Certifying the spin gap of a C₁₁H₁₁ anion with one heptagon in the Hubbard model

The neutral parent is C₁₁H₁₁, with the SMILES [CH2]C1=CC=CC(=C)C(=C)C1=C. Its 11 carbons, numbered in that order, have one π orbital each, and the 11 bonds are 1–2–…–7, 8–9, 10–11, 2–10, 6–8 and 8–10. The Hamiltonian is H = −t Σ hᵢⱼ + U Σ nᵢ↑nᵢ↓, where hᵢⱼ = Σσ (c†ᵢσ cⱼσ + h.c.) hops along a bond. Here t = 1 and U = 2, so energies are in units of t.

For 12 π electrons in this finite lattice model, E(S) is the lowest energy with total spin S. Which spin lies lowest, and by how much?

Bounds are rounded outwards (lower ones down, upper ones up). Gaps and percentages come from the rounded numbers.

The Hückel levels are −2.297, −1.675, −1.493, −0.640, −0.539, 0, 0.463, 1 (twice), 1.967 and 2.214, so 12 free electrons close a shell below a gap of 0.463. Atom by atom, the frontier orbitals are (0.50, 0, −0.50, 0, 0.50, 0, −0.50, 0, 0, 0, 0) at 0 and (0.36, −0.17, −0.04, 0.19, −0.04, −0.17, 0.36, −0.24, 0.52, −0.24, 0.52) at 0.463. The table has the first four of the six possible spins.

S | multiplets | free electrons | E(S) ≤ (Lanczos vector)
0 | 60,984 | −13.29 | −7.554
1 | 98,010 | −12.83 | −7.290
2 | 45,375 | −11.29 | −6.338
3 | 8,470 | −9.65 | −5.369

The trial states suggest Δ = E(1) − E(0) ≈ 0.264, but a positive lower bound on Δ needs a lower bound on E(1) above −7.554. We minimize ⟨H⟩ over moments for which ⟨A†B⟩ is a positive semidefinite matrix, and verify the dual solution in interval arithmetic. The sector enters as ⟨A†Z⟩ = 0 for Z = Σnᵢ − 12 and the total Sᶻ − S and S⁺, which annihilate a multiplet's top state. Moments are averaged over the symmetry (1↔7, 2↔6, 3↔5, 8↔10, 9↔11). Rung 0 draws A and B from 1, cᵢσ, nᵢ, nᵢ↑nᵢ↓, cᵢ↑cᵢ↓ and the spins Sᵢ, and each later rung adds a family, all together with adjoints, spin-rotated images and i ↔ j.

rung | added | moments | seconds | E(0) ≥ | E(1) ≥ | Δ ≥ | Δ ≤
0 | – | 217 and 393 | 0.5 | −11.290 | −10.827 | −3.273 | 4.000
1 | nᵢ↓cᵢ↑ on the 11 atoms | 302 and 563 | 0.7 | −8.146 | −7.866 | −0.312 | 0.856
2 | Sᶻᵢcⱼ↑ + S⁻ᵢcⱼ↓ on the 11 bonds | 608 and 1197 | 3.3 | −7.842 | −7.562 | −0.008 | 0.552
3 | Sᶻᵢcₖ↑ + S⁻ᵢcₖ↓ on the 15 pairs i, k two bonds apart | 1321 and 2765 | 25 | −7.724 | −7.498 | 0.056 | 0.434
4 | c†ᵢσ cⱼσ′ and cᵢσ cⱼσ′ on the 11 bonds | 1621 and 3553 | 44 | −7.721 | −7.490 | 0.064 | 0.431

Rung 3 is the first to prove Δ > 0, and the last bracket is 139% as wide as the expected gap. For the other spins, rung 1 without the condition on S⁺ gives E(S) ≥ −7.038 for all S ≥ 2. So the ground state is a singlet, and these bounds put every other spin at least 0.064 higher. The differences of each rung's two lower bounds, 0.280, 0.280, 0.226 and 0.231 from rung 1 on, are only estimates. At rung 2, a rotation-invariant mixture with only ⟨S²⟩ ≥ 2 has 608 moments and gives E(1) ≥ −7.842, a loss of 0.280. Keeping Sᶻ = 1 but dropping the condition on S⁺ gives −7.562, with no loss at these digits.

Some uncertified moments at rung 4, beside the symmetry-averaged trial states', are:

moment | S = 0, optimum | S = 0, trial | S = 1, optimum | S = 1, trial
⟨Sᶻ₁⟩ | 0.000 | 0.000 | 0.230 | 0.255
⟨Sᶻ₂⟩ | 0.000 | 0.000 | −0.004 | −0.025
⟨Sᶻ₃⟩ | 0.000 | 0.000 | 0.122 | 0.141
⟨Sᶻ₄⟩ | 0.000 | 0.000 | 0.008 | −0.021
⟨Sᶻ₈⟩ | 0.000 | 0.000 | 0.006 | −0.004
⟨Sᶻ₉⟩ | 0.000 | 0.000 | 0.143 | 0.145
⟨h₁₂⟩ | 1.327 | 1.385 | 1.204 | 1.222
⟨h₂₃⟩ | 0.986 | 0.974 | 1.008 | 1.015
⟨h₂,₁₀⟩ | 0.771 | 0.720 | 0.829 | 0.805
⟨h₃₄⟩ | 1.237 | 1.251 | 1.194 | 1.213
⟨h₈₉⟩ | 1.459 | 1.534 | 1.332 | 1.375
⟨h₈,₁₀⟩ | 0.791 | 0.733 | 0.843 | 0.810
electrons per orbital at −0.539 | 1.856 | 1.862 | 1.833 | 1.901
electrons per orbital at 0.000 | 1.652 | 1.887 | 1.103 | 1.019
electrons per orbital at 0.463 | 0.385 | 0.189 | 0.880 | 1.006
electrons per orbital at 1.000 | 0.106 | 0.096 | 0.162 | 0.107

For other values of U the first rungs give these lower bounds on Δ.

U | E(0) ≤ | E(1) ≤ | difference | rung 1 | rung 2
1 | −10.206 | −9.864 | 0.342 | 0.142 | 0.248
4 | −3.292 | −3.126 | 0.166 | −1.034 | −0.428
8 | 2.868 | 2.934 | 0.066 | −1.630 | −0.793
16 | 12.273 | 12.281 | 0.008 | −1.839 | −0.911